Order of two Bloch levels at M in a hexagonal lattice with plane group p6mm

A particle in the infinite continuum has H = −∇² + V, with

V = 0.2 C₁ − 0.2 C₂ − 0.05 C₃
C₁ = cos x + cos y + cos(x − y)
C₂ = cos 2x + cos 2y + cos(2x − 2y)
C₃ = cos(4x − 2y) + cos(2x − 4y) + cos(2x + 2y)

The coordinates are the phases bᵢ·r of the cell's reciprocal basis, so ∇² = ∂x² + ∂x∂y + ∂y², with energies in units of ħ²b₁²/2m. Reciprocal vectors G = (h, j) have integer entries, and |G|² = h² + hj + j².

At Bloch vector k = (1/2, 0), sector A is odd under (x, y) → (−x, −x + y) and (−x, −y). Sector B is even under (−x, −x + y) and (x, x − y). Bound their lowest levels, E_A and E_B, and Δ = E_B − E_A.

Bounds are rounded outwards (lower ones down, upper ones up). Percentages and bounds on Δ come from the printed numbers.

Term by term V ≥ −(0.2×3 + 0.2×3 + 0.05×3) = −1.35, and subdividing the cell proves V ≥ v = −0.951.

Sector A has symmetrized waves of kinetic energy 0.25, 1.75, 2.25, …, of which 13 are needed.

function | kinetic energy t | mean square
f₁ = sin(x/2) | 0.25 | 1/2
f₂ = sin(3x/2 − y) + sin(x/2 + y) | 1.75 | 1
f₃ = sin(3x/2) | 2.25 | 1/2
f₄ = sin(3x/2 − 2y) − sin(x/2 − 2y) | 3.25 | 1
f₅ = sin(5x/2 − y) + sin(3x/2 + y) | 4.75 | 1
f₆ = sin(5x/2 − 2y) + sin(x/2 + 2y) | 5.25 | 1
f₇ = sin(5x/2) | 6.25 | 1/2
f₈ = sin(7x/2 − 2y) + sin(3x/2 + 2y) | 9.25 | 1
f₉ = sin(7x/2) | 12.25 | 1/2
f₁₀ = sin(5x/2 − 4y) − sin(3x/2 − 4y) | 12.25 | 1
f₁₁ = sin(7x/2 − 4y) − sin(x/2 − 4y) | 14.25 | 1
f₁₂ = sin(9x/2 − 2y) + sin(5x/2 + 2y) | 15.25 | 1
f₁₃ = sin(11x/2 − 2y) + sin(7x/2 + 2y) | 23.25 | 1

C₁f₁ = −(1/2) f₁ + (1/2) f₂ + (1/2) f₃
C₂f₁ = −(1/2) f₃ − (1/2) f₄ + (1/2) f₆ + (1/2) f₇
C₃f₁ = −(1/2) f₈ + (1/2) f₁₀ + (1/2) f₁₂
Vf₁ = −0.1 f₁ + 0.1 f₂ + 0.2 f₃ + 0.1 f₄ − 0.1 f₆ − 0.1 f₇ + 0.025 f₈ − 0.025 f₁₀ − 0.025 f₁₂
C₁f₃ = (1/2) f₁ + (1/2) f₂ + (1/2) f₅ + (1/2) f₇
C₂f₃ = −(1/2) f₁ + (1/2) f₄ + (1/2) f₈ + (1/2) f₉
C₃f₃ = −(1/2) f₆ + (1/2) f₁₁ + (1/2) f₁₃
Vf₃ = 0.2 f₁ + 0.1 f₂ − 0.1 f₄ + 0.1 f₅ + 0.025 f₆ + 0.1 f₇ − 0.1 f₈ − 0.1 f₉ − 0.025 f₁₁ − 0.025 f₁₃

So f₁ has energy θ = 0.25 − 0.1 = 0.15, and squared couplings (after normalization) w₂ = 0.1²×2 = 0.02, w₃ = 0.2² = 0.04, w₄ = 0.1²×2 = 0.02, w₆ = 0.1²×2 = 0.02, w₇ = 0.1² = 0.01, w₈ = 0.025²×2 = 0.00125, w₁₀ = 0.025²×2 = 0.00125 and w₁₂ = 0.025²×2 = 0.00125. Orthogonal to f₁ and f₃, H ≥ t + v ≥ 1.75 − 0.951 = 0.799. So E = 0.0895 is a lower bound if the Schur complement of H − E on f₁ and f₃ is nonnegative. Each other function lowers that by at most the product of its couplings over t + v − E, which leaves 1/2 × [[a, b], [b, c]], with
a = 0.0605 − 0.02/0.7095 − 0.02/2.2095 − 0.02/4.2095 − 0.01/5.2095 − 0.00125/8.2095 − 0.00125/11.2095 − 0.00125/14.2095 ≥ 0.01623
c = 2.1605 − 0.02/0.7095 − 0.02/2.2095 − 0.02/3.7095 − 0.00125/4.2095 − 0.01/5.2095 − 0.02/8.2095 − 0.01/11.2095 − 0.00125/13.2095 − 0.00125/22.2095 ≥ 2.11217
|b| = |0.2 − 0.02/0.7095 + 0.02/2.2095 + 0.005/4.2095 + 0.01/5.2095 + 0.005/8.2095| ≤ 0.18458
As a > 0 and ac ≥ b², E_A ≥ 0.0895. From above, f₁ + u f₃ has energy (0.15 + 0.4 u + 2.25 u²)/(1 + u²), and u = −0.094 gives E_A ≤ 0.1312.

Sector B starts at t = 0.25, 0.75, 1.75, …, of which 16 are needed.

function | t | mean square
g₁ = cos(x/2) | 0.25 | 1/2
g₂ = cos(x/2 − y) | 0.75 | 1/2
g₃ = cos(3x/2 − y) + cos(x/2 + y) | 1.75 | 1
g₄ = cos(3x/2) | 2.25 | 1/2
g₅ = cos(3x/2 − 2y) + cos(x/2 − 2y) | 3.25 | 1
g₆ = cos(5x/2 − y) + cos(3x/2 + y) | 4.75 | 1
g₇ = cos(5x/2 − 2y) + cos(x/2 + 2y) | 5.25 | 1
g₈ = cos(5x/2) | 6.25 | 1/2
g₉ = cos(3x/2 − 3y) | 6.75 | 1/2
g₁₀ = cos(5x/2 − 3y) + cos(x/2 − 3y) | 7.75 | 1
g₁₁ = cos(7x/2 − 2y) + cos(3x/2 + 2y) | 9.25 | 1
g₁₂ = cos(7x/2 − y) + cos(5x/2 + y) | 9.75 | 1
g₁₃ = cos(5x/2 − 4y) + cos(3x/2 − 4y) | 12.25 | 1
g₁₄ = cos(9x/2 − 2y) + cos(5x/2 + 2y) | 15.25 | 1
g₁₅ = cos(9x/2 − 3y) + cos(3x/2 + 3y) | 15.75 | 1
g₁₆ = cos(5x/2 − 5y) | 18.75 | 1/2

C₁g₁ = (1/2) g₁ + g₂ + (1/2) g₃ + (1/2) g₄
C₂g₁ = (1/2) g₄ + (1/2) g₅ + (1/2) g₇ + (1/2) g₈
C₃g₁ = (1/2) g₁₁ + (1/2) g₁₃ + (1/2) g₁₄
Vg₁ = 0.1 g₁ + 0.2 g₂ + 0.1 g₃ − 0.1 g₅ − 0.1 g₇ − 0.1 g₈ − 0.025 g₁₁ − 0.025 g₁₃ − 0.025 g₁₄
C₁g₂ = g₁ + (1/2) g₃ + (1/2) g₅
C₂g₂ = (1/2) g₃ + (1/2) g₆ + (1/2) g₁₀
C₃g₂ = (1/2) g₉ + (1/2) g₁₂ + (1/2) g₁₅ + (1/2) g₁₆
Vg₂ = 0.2 g₁ + 0.1 g₅ − 0.1 g₆ − 0.025 g₉ − 0.1 g₁₀ − 0.025 g₁₂ − 0.025 g₁₅ − 0.025 g₁₆

Here θ = 0.25 + 0.1 = 0.35, and w₂ = 0.2² = 0.04, w₃ = 0.1²×2 = 0.02, w₅ = 0.1²×2 = 0.02, w₇ = 0.1²×2 = 0.02, w₈ = 0.1² = 0.01, w₁₁ = 0.025²×2 = 0.00125, w₁₃ = 0.025²×2 = 0.00125 and w₁₄ = 0.025²×2 = 0.00125. Keeping g₁ and g₂, with E = 0.214 below 1.75 − 0.951:
a = 0.136 − 0.02/0.585 − 0.02/2.085 − 0.02/4.085 − 0.01/5.085 − 0.00125/8.085 − 0.00125/11.085 − 0.00125/14.085 ≥ 0.085
c = 0.536 − 0.02/2.085 − 0.02/3.585 − 0.000625/5.585 − 0.02/6.585 − 0.00125/8.585 − 0.00125/14.585 − 0.000625/17.585 ≥ 0.5174
|b| = |0.2 + 0.02/2.085| ≤ 0.2096
As a > 0 and ac ≥ b², E_B ≥ 0.214. From above, g₁ + u g₂ has energy (0.35 + 0.4 u + 0.75 u²)/(1 + u²), and u = −0.41 gives E_B ≤ 0.268.

So far 0.0828 ≤ Δ ≤ 0.1785, which already puts A lower. Now let P project on a sector's n functions of least kinetic energy, listed above or not. Ritz's upper bound ignores the rest. Schur's lower bound keeps the couplings to them, but lowers V to −0.951 among them. Aronszajn's lowers W = V + 0.951 ≥ 0 to WP(PWP)⁻¹PW, and also bounds the second level, which Temple's inequality needs.

sector | n | Ritz (upper) | Schur | Aronszajn | Temple | (upper − best lower)/splitting | time
A | 1 | 0.150 | 0.073 | 0.079 | −0.015 | 55% | 3 ms
A | 3 | 0.122 | 0.103 | 0.104 | 0.084 | 14% | 3 ms
A | 7 | 0.10739 | 0.10665 | 0.10667 | 0.10307 | 0.56% | 4 ms
A | 16 | 0.1067187 | 0.1067140 | 0.1067140 | 0.1066650 | 0.0037% | 4 ms
A | 36 | 0.10671422 | 0.10671421 | 0.10671421 | 0.10671414 | 7.8×10⁻⁶% | 6 ms
B | 1 | 0.35 | −0.27 | −0.24 | −13.18 | 460% | 3 ms
B | 3 | 0.255 | 0.228 | 0.229 | 0.119 | 20% | 3 ms
B | 7 | 0.2378 | 0.2344 | 0.2345 | 0.2016 | 2.6% | 4 ms
B | 16 | 0.23497 | 0.23483 | 0.23483 | 0.23172 | 0.11% | 4 ms
B | 36 | 0.23483921 | 0.23483919 | 0.23483919 | 0.23483853 | 1.6×10⁻⁵% | 6 ms

Hence 0.12812497 ≤ Δ ≤ 0.12812500, and A is lower. Among all the levels at this k (uncertified), E_A is band 1 and E_B is band 2.

First-order perturbation theory gives Δ = 0.2. Second order gives 0.15 − 0.02/1.5 − 0.04/2 − 0.02/3 − 0.02/5 − 0.01/6 − 0.00125/9 − 0.00125/12 − 0.00125/15 ≈ 0.10401 for A, which is provably too low, by about 2.1% of |Δ|. For B it gives 0.35 − 0.04/0.5 − 0.02/1.5 − 0.02/3 − 0.02/5 − 0.01/6 − 0.00125/9 − 0.00125/12 − 0.00125/15 ≈ 0.24401, which is provably too high, by about 7.2% of |Δ|.

Against E_B ≈ 0.234839, at n = 7 the Ritz value, 0.237773, is 0.002934 too high and the Schur bound, 0.234413, is 0.000426 too low. The omitted part of the state has mean kinetic energy 7.2 and mean potential −0.11 (uncertified), where the bound assumes −0.951. Giving every omitted function the least of their kinetic energies, 6.25, makes the Schur bound 0.233605, which multiplies its error by 2.9. Using the floor −1.35 instead makes the Schur bound 0.234165, which multiplies its error by 1.6.